Lowest level of a polyomino of 15 squares with free and hard walls

· · · A · ·
B · C D · ·
E F G H I J
K L M N O ·

In the union of these 15 unit squares, a particle has the energy ∫|∇ψ|² + ∮αψ², so that ∂ψ/∂n + αψ = 0 on the boundary. Here α = ∞ (hard, ψ = 0) along the top of B, the left of A and the top of A; and α = 0 (free, or Neumann) on every other wall. Bound the lowest eigenvalue λ, in the continuum. Which shared edges matter most to the lower bound?

Bounds are rounded outwards (lower ones down, upper ones up). Gaps and losses come from the printed bounds.

Along a straight run of squares, the energy per unit probability is at least the lowest level of an interval with the same length and end coefficients.

direction | runs | length | α at the ends | level ≥
along x | A | 1 | 0, ∞ | 2.4674
along x | B | 1 | 0, 0 | 0
along x | CD | 2 | 0, 0 | 0
along x | EFGHIJ | 6 | 0, 0 | 0
along x | KLMNO | 5 | 0, 0 | 0
along y | ADHN | 4 | 0, ∞ | 0.1542
along y | BEK | 3 | 0, ∞ | 0.2741
along y | CGM | 3 | 0, 0 | 0
along y | FL, IO | 2 | 0, 0 | 0
along y | J | 1 | 0, 0 | 0

No square's two runs are cheaper than C's, so slicing gives only λ ≥ 0.

From above, try a piecewise bilinear ψ with these corner values:

 ·  ·  ·  0  0  ·  ·
 0  0  7  0  4  ·  ·
 6  7  9  9 11 16 17
10 10 11 12 14 16 17
11 11 12 13 15 16  ·

Summed over A to O, ∫|∇ψ|² = (64 + 256 + 304 + 442 + 76 + 52 + 40 + 78 + 96 + 6 + 6 + 12 + 12 + 30 + 16)/6 = 745/3 and ∫ψ² = (64 + 508 + 1546 + 1516 + 2488 + 3106 + 3802 + 4800 + 7356 + 9804 + 3972 + 4362 + 5190 + 6576 + 8380)/36 = 31735/18. So λ ≤ 894/6347 ≤ 0.1409.

Hersch's method gives each shared edge its own number p, and adds p∫ψ² over that edge to the energy on one side and −p∫ψ² on the other, which changes nothing in total. Each square then separates into intervals with these Robin coefficients at their ends (α at walls), and λ is at least the lowest square's level. The table gives each interval's two coefficients and its ground state, with rounded constants and coordinates measured within the square, and adds up the exact levels, each rounded down.

square | x ends: ground state | y ends: ground state | level ≥
A | (∞, 0): sin(πx/2) | (−1.69, ∞): sinh(1.54(1−y)) | 2.4674 − 2.3780 = 0.0894
B | (0, 0): 1 | (−0.97, ∞): sin(0.299(1−y)) | 0.0894
C | (0, 0.31): cos(0.530x) | (−0.18, 0): cosh(0.437(1−y)) | 0.2804 − 0.1914 = 0.0890
D | (−0.31, 0): cosh(0.587(1−x)) | (−0.39, 1.69): sin(0.666(1−y) + 0.38) | −0.3449 + 0.4430 = 0.0981
E | (0, −0.34): cosh(0.618x) | (−0.19, 0.97): cos(0.685y + 0.27) | −0.3823 + 0.4696 = 0.0873
F | (0.34, −0.08): cos(0.463x − 0.63) | (−0.12, 0): cosh(0.353(1−y)) | 0.2139 − 0.1250 = 0.0889
G | (0.08, −0.05): cos(0.160x − 0.46) | (−0.1, 0.18): cos(0.246y + 0.39) | 0.0257 + 0.0603 = 0.0860
H | (0.05, −0.21): cosh(0.424x + 0.12) | (−0.07, 0.39): cos(0.514y + 0.14) | −0.1800 + 0.2640 = 0.0840
I | (0.21, −0.09): cos(0.312x − 0.59) | (−0.01, 0): cosh(0.100(1−y)) | 0.0971 − 0.0101 = 0.0870
J | (0.09, 0): cos(0.296(1−x)) | (0, 0): 1 | 0.0873
K | (0, −0.09): cosh(0.305x) | (0, 0.19): cos(0.423y) | −0.0928 + 0.1785 = 0.0857
L | (0.09, −0.11): cosh(0.173x + 0.57) | (0, 0.12): cos(0.340y) | −0.0302 + 0.1153 = 0.0851
M | (0.11, −0.11): exp(0.11x) | (0, 0.1): cos(0.311y) | −0.0121 + 0.0967 = 0.0846
N | (0.11, −0.08): cos(0.145x − 0.65) | (0, 0.07): cos(0.262y) | 0.0209 + 0.0683 = 0.0892
O | (0.08, 0): cos(0.279(1−x)) | (0, 0.01): cos(0.0998y) | 0.0779 + 0.0099 = 0.0878

Hence λ ≥ 0.0840, set by H. Subdividing tightens this. Each row below uses the optimal p on its grid for the lower bound, and Rayleigh–Ritz with piecewise biquadratic functions for the upper one. Graded parts grow as 1:3:5:… from both ends.

parts per side | numbers p | functions | lower | upper | gap/upper | time
1 | 19 | 75 | 0.0873 | 0.1196 | 27% | 10 ms
2 equal | 98 | 271 | 0.0950 | 0.1153 | 18% | 30 ms
4 graded | 436 | 1023 | 0.1022 | 0.1113 | 8.2% | 60 ms
8 graded | 1832 | 3967 | 0.1058 | 0.1097 | 3.6% | 0.2 s
16 graded | 7504 | 15615 | 0.1075 | 0.1091 | 1.5% | 1.1 s

The undivided squares give 0.0873 with optimal p. Here one edge at a time is held at p = 0, a plain Neumann cut, and the others are re-optimized.

edge | size of its best p | λ ≥ | loss
I–J | 0.09 | 0 | 0.0873
A–D | 1.69 | 0.0332 | 0.0541
B–E | 0.97 | 0.0459 | 0.0414
D–H | 0.40 | 0.0694 | 0.0179
H–I | 0.21 | 0.0763 | 0.0110
E–F | 0.34 | 0.0782 | 0.0091
C–D | 0.31 | 0.0791 | 0.0082
E–K | 0.19 | 0.0827 | 0.0046
C–G | 0.18 | 0.0833 | 0.0040
M–N | 0.10 | 0.0847 | 0.0026
L–M | 0.11 | 0.0849 | 0.0024
N–O | 0.08 | 0.0855 | 0.0018
F–L | 0.13 | 0.0859 | 0.0014
K–L | 0.09 | 0.0860 | 0.0013

No other edge costs more than the last row. The largest p, 1.69 at A–D, isn't the most needed: its two squares hold 3.1% of the best trial state, and those of I–J hold 26%.